Hydrogen in a spherical cavity with a harmonic potential and a Neumann wall: Temple and Lehmann bounds

In atomic units, H = −½∇² − 1/r + 0.03125r² acts in the 3D continuum region r < 2, with ∂ψ/∂r = 0 at r = 2. Enclose E, the second level with ℓ = 0. Levels are counted within that sector.

Bounds, including intermediate ones, are rounded outwards (lower ones down, upper ones up). Gaps and percentages come from the printed numbers.

If E < ρ ≤ E₃, the third level, then (H − E)(H − ρ) ≥ 0. That gives Temple's E ≥ ⟨H⟩ − variance/(ρ − ⟨H⟩) whenever ⟨H⟩ < ρ. A polynomial with two nodes whose local energy Hψ/ψ is proved to exceed 5.78 shows that E₃ does too. Rounding down, take ρ = 5.7.

Put r = 2x and write the radial function as f(x). On 0 < x < 1,
  Hf = [−x f″ − 2f′ − (4 − x³)f]/(8x).
The measure is x² dx, and f needs f′(1) = 0. The first three basis functions are
  f₁ = 1,  Hf₁ = −(1/2)/x + (1/8)x²
  f₂ = 2x − x²,  Hf₂ = −(1/2)/x − 1/4 + ½x + (1/4)x³ − (1/8)x⁴
  f₃ = 3x² − 2x³,  Hf₃ = −9/4 + (3/2)x + x² + (3/8)x⁴ − (1/4)x⁵
i, j | ⟨fᵢ, fⱼ⟩ | ⟨fᵢ, Hfⱼ⟩ | ⟨Hfᵢ, Hfⱼ⟩
1, 1 | 1/3 | −9/40 | 99/448
1, 2 | 3/10 | −31/168 | 473/2304
2, 2 | 29/105 | −145/1008 | 5483/27720
1, 3 | 4/15 | −171/1120 | 71/420
2, 3 | 1/4 | −1139/10080 | 3767/22176
3, 3 | 29/126 | −7/88 | 2963/16016

The 2×2 secular equation 8736ε² − 2632ε − 7125 = 0 has roots −0.76493 and 1.0663 (rounded up), so E ≤ 1.0663. Lehmann's vector, which maximizes the Temple bound, is near
  f = 20f₁ − 23f₂ = 20 − 46x + 23x²,
  Hf = (3/2)/x + 23/4 − (23/2)x + (5/2)x² − (23/4)x³ + (23/8)x⁴,
with ⟨H⟩ = 18475/17328 ≈ 1.06619 and variance 0.07240. Subtracting 0.07240/4.634 ≈ 0.01562 gives E ≥ 1.0505.
The 3×3 secular equation ε³ − 6.39807ε² + 0.990438ε + 4.98549 ≈ 0 has roots −0.76785, 1.0641 and 6.1019 (rounded up), so E ≤ 1.0641. Lehmann's vector is near
  f = 24f₁ − 25f₂ − 3f₃ = 24 − 50x + 16x² + 6x³,
  Hf = (1/2)/x + 13 − 17x − (25/4)x³ + 2x⁴ + (3/4)x⁵,
with ⟨H⟩ = 86531/80256 ≈ 1.07819 and variance 0.1083. Subtracting 0.1083/4.622 ≈ 0.02343 gives E ≥ 1.0547.

More polynomials close the gap, which is given relative to Δ = E₃ − E ≈ 4.73:
functions | Ritz upper | Temple with Ritz's vector | Lehmann lower | gap/Δ | seconds
2 | 1.067 | 1.050 | 1.050 | 0.0036 | 0.003
3 | 1.0641 | 1.0441 | 1.0548 | 0.0020 | 0.003
4 | 1.060173 | 1.060021 | 1.060135 | 8.0e-6 | 0.004
5 | 1.060153 | 1.060120 | 1.060138 | 3.2e-6 | 0.006
7 | 1.0601503392 | 1.0601503280 | 1.0601503342 | 1.1e-9 | 0.008

At ρ = 5.7, raising the lower bound from 1.0548 to 1.0601503342 closes 58% of the 3-function gap.

Local-energy bounds on the lowest level at four values of ℓ:
ℓ | lower | upper
0 | −0.7681 | −0.7680
1 | −0.0446 | −0.0445
2 | 0.8602 | 0.8603
3 | 2.0377 | 2.0378
So E lies above the lowest levels of ℓ = 0, 1 and 2, and below every level of ℓ = 3.